Size consistency of a 2-RDM bound: one C–H σ bond and one C–N π bond of azete with its C4–H7 bond stretched to 2.15 Å, far from two C–H σ bonds of thioketene with its C1–H5 bond stretched to 1.25 Å

A. Azete (C₃H₃N, SMILES C1=CN=C1, with its heavy atoms numbered from the left), with its C4–H7 bond stretched from 1.08 to 2.15 Å. Bond lengths in Å: N–C4 1.27. We keep 4 electrons in 4 localized RHF/cc-pVDZ orbitals, and freeze the other 24. Filled in the mean field: 1 = σ(C4–H7), 2 = π(N–C4). Empty: 3 = π*(N–C4), 4 = σ*(C4–H7).

B. Thioketene (C₂H₂S, SMILES C=C=S, with its heavy atoms numbered from the left), with its C1–H5 bond stretched from 1.08 to 1.25 Å. Bond lengths in Å: C1–H4 1.08. We keep 4 electrons in 4 delocalized RHF/6-31G* orbitals, named by their main parts, and freeze the other 26. Filled in the mean field: 5 = σ(C1–H4) + σ(C1–H5), 6 = σ(C1–H4) − σ(C1–H5). Empty: 7 = σ*(C1–H5), 8 = σ*(C1–H4).

H = Σ h_pq E_pq + ½ Σ (pq|rs)(E_pq E_rs − δ_qr E_ps), where E_pq = a_p†a_q + b_p†b_q, and a and b annihilate up and down electrons. Our bounds are for this finite model, defined by these rounded integrals, with h_pq = h_qp, (pq|rs) = (qp|rs) = (rs|pq) and all others zero. All energies are in millihartree.
h11 = −1462, h22 = −1553, h33 = −1287, h44 = −1282, h55 = −2240, h66 = −1952, h77 = −1368, h88 = −1233, h14 = −198, h23 = 71, h56 = −15, h57 = −179, h58 = −125, h67 = 125, h68 = −91, h78 = −22
(11|11) = 456, (11|22) = 287, (11|33) = 336, (11|44) = 456, (22|22) = 525, (22|33) = 504, (22|44) = 318, (33|33) = 539, (33|44) = 368, (44|44) = 488, (55|55) = 603, (55|66) = 488, (55|77) = 485, (55|88) = 562, (66|66) = 505, (66|77) = 512, (66|88) = 462, (77|77) = 598, (77|88) = 420, (88|88) = 625
(12|12) = 8, (13|13) = 20, (14|14) = 161, (23|23) = 150, (24|24) = 8, (34|34) = 18, (56|56) = 117, (57|57) = 75, (58|58) = 91, (67|67) = 105, (68|68) = 76, (78|78) = 43
(11|14) = 14, (11|23) = −70, (22|14) = 95, (22|23) = 57, (33|14) = 124, (33|23) = −7, (44|14) = 13, (44|23) = −66, (55|56) = 49, (55|57) = 74, (55|58) = 35, (55|67) = −57, (55|68) = 11, (55|78) = 39, (66|56) = −34, (66|57) = 29, (66|58) = 37, (66|67) = −14, (66|68) = 38, (66|78) = −25, (77|56) = −88, (77|57) = 36, (77|58) = 67, (77|67) = 32, (77|68) = 32, (77|78) = −40, (88|56) = 100, (88|57) = 46, (88|58) = −10, (88|67) = −89, (88|68) = 8, (88|78) = 46
(12|13) = −12, (12|24) = 7, (12|34) = −11, (13|24) = −10, (13|34) = 17, (14|23) = −40, (24|34) = −9, (56|57) = −3, (56|58) = −31, (56|67) = −48, (56|68) = −16, (56|78) = 47, (57|58) = 38, (57|67) = −59, (57|68) = 36, (57|78) = 14, (58|67) = 8, (58|68) = 61, (58|78) = −21, (67|68) = −30, (67|78) = −23, (68|78) = −30

A and B are so far apart that they don't interact, but we treat them as one system, with one electron removed, so N = 7. Does the error of a lower bound add over the two, and how cheaply can we bound the energy E of the lowest doublet to within 0.7, using no density matrix that covers a whole molecule? The variational 2-RDM (two-electron reduced density matrix) lower bound, or bootstrap, is a semidefinite program. Its unknowns are the one- and two-body moments (expectation values), and it minimizes ⟨H⟩ under conditions that the true state meets. The moments that it finds, the minimizer, need not be those of any state. They can be taken real, and averaged over spin rotations, the changes of orbitals' signs that leave H unchanged and a common phase of A's orbitals. For an open shell, averaging over rotations makes the program smaller but the bound weaker. We start with the sum rules ⟨N⟩ = 7, ⟨E_pq N⟩ = 7⟨E_pq⟩ and ⟨S²⟩ = ¾, and with ⟨O†O⟩ ≥ 0 for every O that removes two electrons (the P condition), adds two (Q) or moves one (G). At each step we try further conditions, going on to larger ones, up to a limit, if none gains much. We shortlist them by their results, and from that list keep the cheapest that meets the target, or else the cheapest that gains at least three quarters as much as the best.

For orbital 1, say, n1 = E11, m1 = 2 − n1, q1 = n1 − 1, S1 is its spin, and z1, s1 and d1 project on zero, single and double occupation. A configuration lists the number of electrons in each orbital. The upper bound comes from a trial state, here the lowest doublet eigenvector, at −9132.61. Its main configurations, with their weights rounded down, are 21002200 84.2%, 11012200 5.4%, 01022200 4.4%, 20102200 2.8%, 10112200 0.61%, 21002020 0.52%. Numbers are computed in floating point unless they are called proved. Proved bounds are rounded outwards. Unproved energies and gains can be off by 1 in their last digit, as we round them so that they add up. Working uses the printed numbers, an expectation value given without working uses the unrounded moments, and a 0 may be a small number rounded.

The best way to share the electrons is A with 3 electrons and spin ½, at −3541.19, and B with 4 electrons and spin 0, at −5591.42. On each alone, P, Q and G leave gaps of 8.42 and 0.87, which add up to 9.29. H has no terms that link A and B, so equally good minimizers can differ in the moments that do, and a difference or violation there may cost no energy.

Step 1. P, Q and G give −9153.81, which leaves a gap of 21.20. We show a few of the moments, rounded, in units of 10⁻³. We mostly pick ones that differ a lot from the trial state's, or that a test below depends on.
moment | meaning | trial state | minimizer
q2 | excess electrons in π(N–C4) of A | −35 | 398
s2 | π(N–C4) of A singly occupied | 963 | 541
m1q2 | holes in σ(C4–H7) of A times excess electrons in π(N–C4) of A | −5 | 263
m6n7 | holes in orbital 6 times electrons in σ*(C1–H5) of B | 35 | 63
m6n8 | holes in orbital 6 times electrons in σ*(C1–H4) of B | 15 | 46
E32² | a pair from π(N–C4) of A to π*(N–C4) of A | 0 | −238
E41E32 | electrons from σ(C4–H7) of A to σ*(C4–H7) of A and from π(N–C4) of A to π*(N–C4) of A | 96 | 195
Against the trial state, the minimizer changes the terms of H that move no electrons by −7.5. Among the others, it saves most on moving a pair from π(N–C4) of A to π*(N–C4) of A (−35.6).

From the trial state to the minimizer, A's mean number of electrons goes 3.0000 → 3.1542, its variance 0.0000 → 0.0167 and its squared spin 0.7500 → 0.6593. A's energy changes by −98.39, and B's by +77.19.

At each step we separately build a bound on each molecule's own energy, and may reserve a numbered test for one of them, even if other kinds of test promise more. To find the other numbered tests, we scan thousands of simple inequalities at the minimizer, and pick a few that it breaks, favouring short ones with a large estimated gain.

(1) An odd number of electrons in orbital 5, σ*(C1–H5) of B and σ*(C1–H4) of B leaves a net spin. With Y = m5 + 2 m6 − n7 − n8 − 1 and T = S5 − S7 − S8, Y + 2Tz is odd, so its square is at least 1, and averaging over rotations gives 3Y² + 4T² ≥ 3.
⟨Y²⟩ = ⟨1 − m5 + 3 n7 + 3 n8 + 2 z5 + 8 z6 + 2 d7 + 2 d8 + 4 m5m6 − 2 m5n7 − 2 m5n8 − 4 m6n7 − 4 m6n8 + 2 n7n8⟩ = 1000 − 66 + 3(36) + 3(25) + 2(11) + 8(11) + 2(18) + 2(10) + 4(10) − 2(54) − 2(40) − 4(63) − 4(46) + 2(27) = 753
⟨T²⟩ = ⟨¾ s5 + ¾ s7 + ¾ s8 − 2 S5·S7 − 2 S5·S8 + 2 S7·S8⟩ = ¾(43) + ¾(1) + ¾(5) − 2(1) − 2(2) + 2(0) ≈ 31
⟨3Y² + 4T² − 3⟩ = 3(753) + 4(31) − 3000 = −617, which is impossible. The trial state gives 4.6.

(2) X = q2 + n3 + n4 − m1, the electrons in molecule A less 3, takes integer values, so X² ≥ X.
⟨X⟩ = ⟨q2 + n3 + n4 − m1⟩ = 398 + 92 + 132 − 468 = 154
⟨X²⟩ = ⟨1 + m1 + n3 + n4 + 2 z1 − s2 + 2 d3 + 2 d4 − 2 m1q2 − 2 m1n3 − 2 m1n4 + 2 q2n3 + 2 q2n4 + 2 n3n4⟩ = 1000 + 468 + 92 + 132 + 2(37) − 541 + 2(36) + 2(52) − 2(263) − 2(125) − 2(240) + 2(−83) + 2(−12) + 2(42) = 39
⟨½X(X − 1)⟩ = ½(39) − ½(154) = −57.5, which is impossible. The trial state gives 0.

(3) Let F be the part of H on molecule A.
Diagonalizing it for each number of electrons and spin that can occur there, and rounding down to eighths, shows that F is at least: (0, 0) 0, (1, ½) −1589.5, (2, 0) −2764.25, (2, 1) −2783.875, (3, ½) −3541.25, (3, 3/2) −3418.625, (4, 0) −3997.5, (4, 1) −3871.5, (4, 2) −3680, (5, ½) −3857, (5, 3/2) −3615.25, (6, 0) −3296.125, (6, 1) −3306.25, (7, ½) −2328.5, (8, 0) −814.
With X = n1 + n2 + n3 + n4 − 3, it follows that F ≥ L = −3541.5 − 456 X. This is a subsystem constraint.
As plain numbers, the minimizer has ⟨F⟩ = −3639.57 and ⟨X⟩ = 0.1542, so ⟨F − L⟩ = −3639.57 + 3541.5 + 456(0.1542) ≈ −27.75, which is impossible. The trial state gives 0.31.

Erdahl's T1 condition is ⟨O†O + OO†⟩ ≥ 0 for any sum O of products of three annihilators. The three-body terms cancel. T2 is like T1, but for products of a creator followed by two annihilators. Braces limit O to some orbitals. Three sets in braces give the orbitals for each of O's three factors. Doublet or quartet limits O to that spin.
A condition's cost is its number of Lagrange multipliers: one for an equation or inequality, and r(r + 1)/2 for each spin block with r rows, which makes 6304 for P, Q and G. Its least eigenvalue is that of its matrix at the current minimizer, in the moments' units, with a row for each distinct product of operators. Its gain is the rise in the bound when we add it and solve again.
We usually include T1 or T2 on one whole molecule, drawn at random. To search for good orbitals for another condition, we estimate the gains of many choices, solve with up to three of the most promising, and list the best. Other candidates may just take the orbitals of a numbered test. In all we solve with 12 conditions, and list 9.
condition | cost | least eigenvalue | gain
(2) alone | 1 | – | 11.35
(3) alone | 1 | – | 19.10
(1) alone | 1 | – | 7.24
T1 on {6,7}{7,8}{5,6,7} | 101 | −14 | 9.57
quartet T2 on {1,2,3,4} | 300 | −19 | 2.13
T1 on {2,5,6,7,8} | 875 | −15 | 9.97
quartet T2 on {1,2,3,4,5} | 1275 | −19 | 2.13
quartet T1 | 1596 | −12 | 4.63
T2 on {1,2,3,4} | 2380 | −30 | 4.50
We keep (3) alone, and the gap falls to 2.10.

Step 2. The unit is now 10⁻⁴.
moment | meaning | trial state | minimizer
q2 | excess electrons in π(N–C4) of A | −346 | 3033
s2 | π(N–C4) of A singly occupied | 9629 | 6249
z5 | orbital 5 empty | 50 | 88
m5n7 | holes in orbital 5 times electrons in σ*(C1–H5) of B | 182 | 265
E32² | a pair from π(N–C4) of A to π*(N–C4) of A | 0 | −2286

A's mean number of electrons goes 3.0000 → 3.0175, its variance 0.0000 → 0.0016 and its squared spin 0.7500 → 0.7600. A's energy changes by −8.31, and B's by +6.21.

(4) The spin of orbital 6 can couple to orbital 5 only while that holds one electron, and S5·S6 is −¾ in a singlet and ¼ in a triplet. So S5·S6 ≥ −¾ s5.
⟨¾ s5 + S5·S6⟩ = ¾(31) + (−55) ≈ −32, which is impossible. The trial state gives 2.9.

(5) An odd number of electrons in orbitals 5, 6 and 7 leaves a net spin. With Y = m5 + m6 − n7 − 1 and T = S5 + S6 + S7, Y + 2Tz is odd, so 3Y² + 4T² ≥ 3.
⟨Y²⟩ = ⟨1 − m5 − m6 + 3 n7 + 2 z5 + 2 z6 + 2 d7 + 2 m5m6 − 2 m5n7 − 2 m6n7⟩ = 10000 − 207 − 420 + 3(275) + 2(88) + 2(107) + 2(128) + 2(77) − 2(265) − 2(387) = 9694
⟨T²⟩ = ⟨¾ s5 + ¾ s6 + ¾ s7 + 2 S5·S6 + 2 S5·S7 + 2 S6·S7⟩ = ¾(31) + ¾(206) + ¾(20) + 2(−55) + 2(−3) + 2(5) ≈ 87
⟨3Y² + 4T² − 3⟩ = 3(9694) + 4(87) − 30000 = −570, which is impossible. The trial state gives 0.

We can ask that a few orbitals have a positive reduced density matrix, with only the electron numbers and spins that the other orbitals can complete. Its higher moments are new unknowns, shared with any other condition on those orbitals. A density matrix has a row for each allowed state. Higher moments are chosen to make the least eigenvalue as large as possible, even where kept conditions share them.
We solve with 12 conditions, and list 9.
condition | cost | least eigenvalue | gain
(2) alone | 1 | – | 0.83
(5) for every choice of orbitals | 56 | – | 0.31
(4) for every choice of orbitals | 56 | – | 0.06
T1 on {5,6}{5,6}{6,7,8} | 58 | −28 | 0.79
quartet T2 on {7,8}†{5,7,8}{6,7,8} | 78 | −17 | 0.47
density matrix of {5,6,7} | 105 | −1.7 | 0.57
T1 on {5,6,7,8} | 220 | −28 | 1.52
quartet T2 on {5,6,7,8} | 300 | −25 | 0.76
quartet T1 | 1596 | −25 | 0.34
We keep T1 on {5,6,7,8}, and the gap falls to 0.58.

In place of our additions, the density matrices of {1,2,3,4} and {5,6,7,8} would treat each molecule exactly, cost 1888 and leave 0.00. Since H conserves A's number of electrons, we could also fix it with further sum rules, and take the least of the bounds for all possible numbers. For those nearest the trial state's, P, Q and G alone then give −7925.56 for 2, −9142.04 for 3 and −9000.85 for 4.

T2′ extends T2 by letting each of its two squares add its own single annihilators, on any of the same orbitals, to O.
Our two additions cost 221, and meet the target. Leaving out each addition in turn would lose 10.66 and 1.52. For comparison, P, Q and G would leave 6.17 with all of T1 at a cost of 15792, or 7.91 with all of T2′ at a cost of 164856.

For the member of the multiplet with Sz = S, which S₊ annihilates, instead of the average over rotations, P, Q and G alone would cost 18200 and leave an energy gap of 11.81.

For the conditions that we kept, the Lagrange multipliers write H as a constant plus terms with nonnegative expectation values (a sum-of-squares certificate, too long to print). Rounding them and the trial state, checking in exact arithmetic and rounding the result outwards proves −9133.20 ≤ E ≤ −9132.60.
Evaluating the certificate in the trial state shows where the remaining gap is, rounded so as to add up: 0.06 in P, 0.18 in G, 0.31 in (3) and 0.03 in T1 on {5,6,7,8}. The other condition has under 0.01.